Two-sided Dirac bounds for a quark with scalar confinement

In the continuum in three dimensions (ħ = c = 1, unit mass), the radial Dirac equations are G′ + κG/r = (1 + S + E − V)F and F′ − κF/r = (1 + S − E + V)G, with V = −0.3/r and S = 0.4r. The less singular solution is taken at r = 0. Bound the lowest level above −1 for κ = −1, κ = −2 and κ = 1. Errors are relative to E.

Bounds are rounded outwards (lower ones down, upper ones up). Errors come from the printed numbers.

Eliminating F shows that Q = ∫[(G′ + κG/r)²/(1 + S + E − V) + (1 + S − E + V)G²] dr vanishes on an eigenfunction. Its denominator is positive for E > −1, as V ≤ S. Completing the square with any guess y(r) for −F/G gives Q ≥ ∫(1 + y²)(L − E)G² dr, where L = V + ((1 + S)(1 − y²) + y′ − 2κy/r)/(1 + y²). So E ≥ inf L. Since Q falls as E rises, any G with Q < 0 at a trial energy puts a level below it (Talman's minimax). Averages are taken in G². From a simple start, and with coefficients from convex optimization, each step adds the term that does best and can be rounded and proved in interval arithmetic, with near ties going to the shorter formula. A few of the others, picked by rank, are compared with it, using unrounded and uncertified optima. The tables give L at a few radii, the lower bound's error, and the time to round and prove it. Errors are measured from the middle of a validated node count's interval.

Take κ = −1.
1. With y = 0.3, L = V + (0.91(1 + S) + 0.6/r)/1.09 ≥ 1.41, tightest at r ≈ 0.87.
2. Adding r e^(−0.2r) removes 98% of the error. That gain would be 98% as large with e^(−0.5r) and 46% with r/(0.04 + r²). With y = 0.156 + 0.1944r e^(−0.2r), y′ + 2y/r = 0.312/r + 0.03888(15 − r)e^(−0.2r) and L ≥ 1.5352, tightest at r ≈ 0.38 and 1.5.
3. Adding r/√(4 + r²) removes 51% of the error. That gain would be 97% as large with r/(5 + r) and 6.3% with 1/(2 + r). With y = 0.155 + 0.26r e^(−0.2r) − 0.1167r/√(4 + r²), y′ + 2y/r = 0.31/r + 0.052(15 − r)e^(−0.2r) − 0.2334(6 + r²)/(4 + r²)^(3/2) and L ≥ 1.5365, tightest at r ≈ 0.56 and 1.8.
4. Adding r e^(−5r) removes 33% of the error. That gain would be 95% as large with r/√(1 + r²) and 50% with r/(0.5 + r). With y = 0.156 + 0.28r e^(−0.2r) − 0.1553r/√(4 + r²) − 0.0207r e^(−5r), y′ + 2y/r = 0.312/r + 0.056(15 − r)e^(−0.2r) − 0.3106(6 + r²)/(4 + r²)^(3/2) + 0.0207(5r − 3)e^(−5r) and L ≥ 1.5369, tightest at r ≈ 0.21, 0.77 and 1.9.
A node count gives 1.537726 < E < 1.537727.
step | L(0.2) | L(0.63) | L(1.2) | L(1.8) | L(3) | error | time
1 | 2.15 | 1.44 | 1.44 | 1.58 | 1.92 | 8.3% | 10 ms
2 | 1.5389 | 1.5361 | 1.5357 | 1.5366 | 1.5806 | 0.16% | 60 ms
3 | 1.5417 | 1.5366 | 1.5374 | 1.5365 | 1.5596 | 0.080% | 0.2 s
4 | 1.53696 | 1.53704 | 1.53745 | 1.53702 | 1.5559 | 0.054% | 0.3 s
G = r e^(−1.2r) has ⟨V + S⟩ = 7/50 ≈ 0.14000 and ⟨1.2²/(2.563 + S − V)⟩ ≈ 0.42274, whose sum is below 0.563, so E ≤ 1.563 (1.6%). G = r e^(−1.69√(r² + 1.44)) has ⟨V + S⟩ ≈ 0.152632 and ⟨(1.69r/√(1.44 + r²))²/(2.5419 + S − V)⟩ ≈ 0.389266, whose sum is below 0.5419, so E ≤ 1.5419 (0.27%). The Schrödinger equation gives about 1.757, rest mass included, which these bounds exclude even without the node count.

Take κ = −2.
1. With y = 0.3, L = V + (0.91(1 + S) + 1.2/r)/1.09 ≥ 1.869, tightest at r ≈ 1.5.
2. Adding r/(5 + r) removes 98% of the error. That gain would be 97% as large with r/(25 + r²). With y = 0.088 + 0.8975r/(5 + r), y′ + 4y/r = 0.352/r + 0.8975(25 + 4r)/(5 + r)² and L ≥ 1.9652, tightest at r ≈ 1.5.
3. Adding 1/(2 + r) removes 96% of the error. That gain would be 99% as large with e^(−r). With y = 0.138 + 0.8298r/(5 + r) − 0.12354/(2 + r), y′ + 4y/r = 0.552/r + 0.8298(25 + 4r)/(5 + r)² − 0.12354(8 + 3r)/(r(2 + r)²) and L ≥ 1.966747, tightest at r ≈ 1.0 and 2.3.
A node count gives 1.9668158 < E < 1.9668159.
step | L(0.6) | L(1.2) | L(1.8) | L(2.5) | L(4) | error | time
1 | 2.370 | 1.903 | 1.881 | 1.990 | 2.371 | 5.0% | 10 ms
2 | 1.9845 | 1.9660 | 1.9656 | 1.9667 | 1.9669 | 0.082% | 90 ms
3 | 1.967219 | 1.966765 | 1.966778 | 1.966761 | 1.96821 | 0.0035% | 0.2 s
G = r² e^(−1.3r) has ⟨V + S⟩ = 1493/2600 ≈ 0.57423 and ⟨1.3²/(3.003 + S − V)⟩ ≈ 0.42775, whose sum is below 1.003, so E ≤ 2.003 (1.8%). G = r² e^(−2.5√(r² + 9)) has ⟨V + S⟩ ≈ 0.5430996 and ⟨(2.5r/√(9 + r²))²/(2.9675 + S − V)⟩ ≈ 0.4243974, whose sum is below 0.9675, so E ≤ 1.9675 (0.035%).

Take κ = 1.
1. With y = −0.3, L = V + (0.91(1 + S) + 0.6/r)/1.09 ≥ 1.41, tightest at r ≈ 0.87.
2. Adding 1/(0.5 + r) removes 97% of the error. That gain would be 96% as large with r/(0.2 + r). With y = 0.71 − 1.843/(0.5 + r), y′ − 2y/r = −1.42/r + 7.372(1 + 3r)/(r(1 + 2r)²) and L ≥ 1.968, tightest at r ≈ 0.89 and 2.2.
3. Adding r/(0.25 + r²) removes 78% of the error. That gain would be 98% as large with e^(−5r). With y = 0.743 − 2.48/(0.5 + r) + 0.4574r/(0.25 + r²), y′ − 2y/r = −1.486/r + 9.92(1 + 3r)/(r(1 + 2r)²) − 1.8296(1 + 12r²)/(1 + 4r²)² and L ≥ 1.9806, tightest at r ≈ 0.99 and 2.2.
A node count gives 1.98416 < E < 1.98417.
step | L(0.4) | L(0.98) | L(1.7) | L(2.4) | L(3) | error | time
1 | 1.59 | 1.42 | 1.55 | 1.74 | 1.92 | 29% | 10 ms
2 | 2.135 | 1.969 | 1.972 | 1.970 | 1.984 | 0.81% | 80 ms
3 | 1.9872 | 1.9806 | 1.9825 | 1.9812 | 1.9905 | 0.18% | 0.2 s
G = r² e^(−1.4r) has ⟨V + S⟩ = 353/700 ≈ 0.50429 and ⟨(3/r − 1.4)²/(3.009 + S − V)⟩ ≈ 0.50430, whose sum is below 1.009, so E ≤ 2.009 (1.3%). G = r² e^(−2.28√(r² + 6.25)) has ⟨V + S⟩ ≈ 0.529351 and ⟨(3/r − 2.28r/√(6.25 + r²))²/(2.9877 + S − V)⟩ ≈ 0.458250, whose sum is below 0.9877, so E ≤ 1.9877 (0.18%).

Without the node counts, the best bounds above put E(−2) − E(−1) between 0.4248 and 0.4306, and E(1) − E(−2) between 0.0131 and 0.0210, which fixes the sign of this spin–orbit splitting.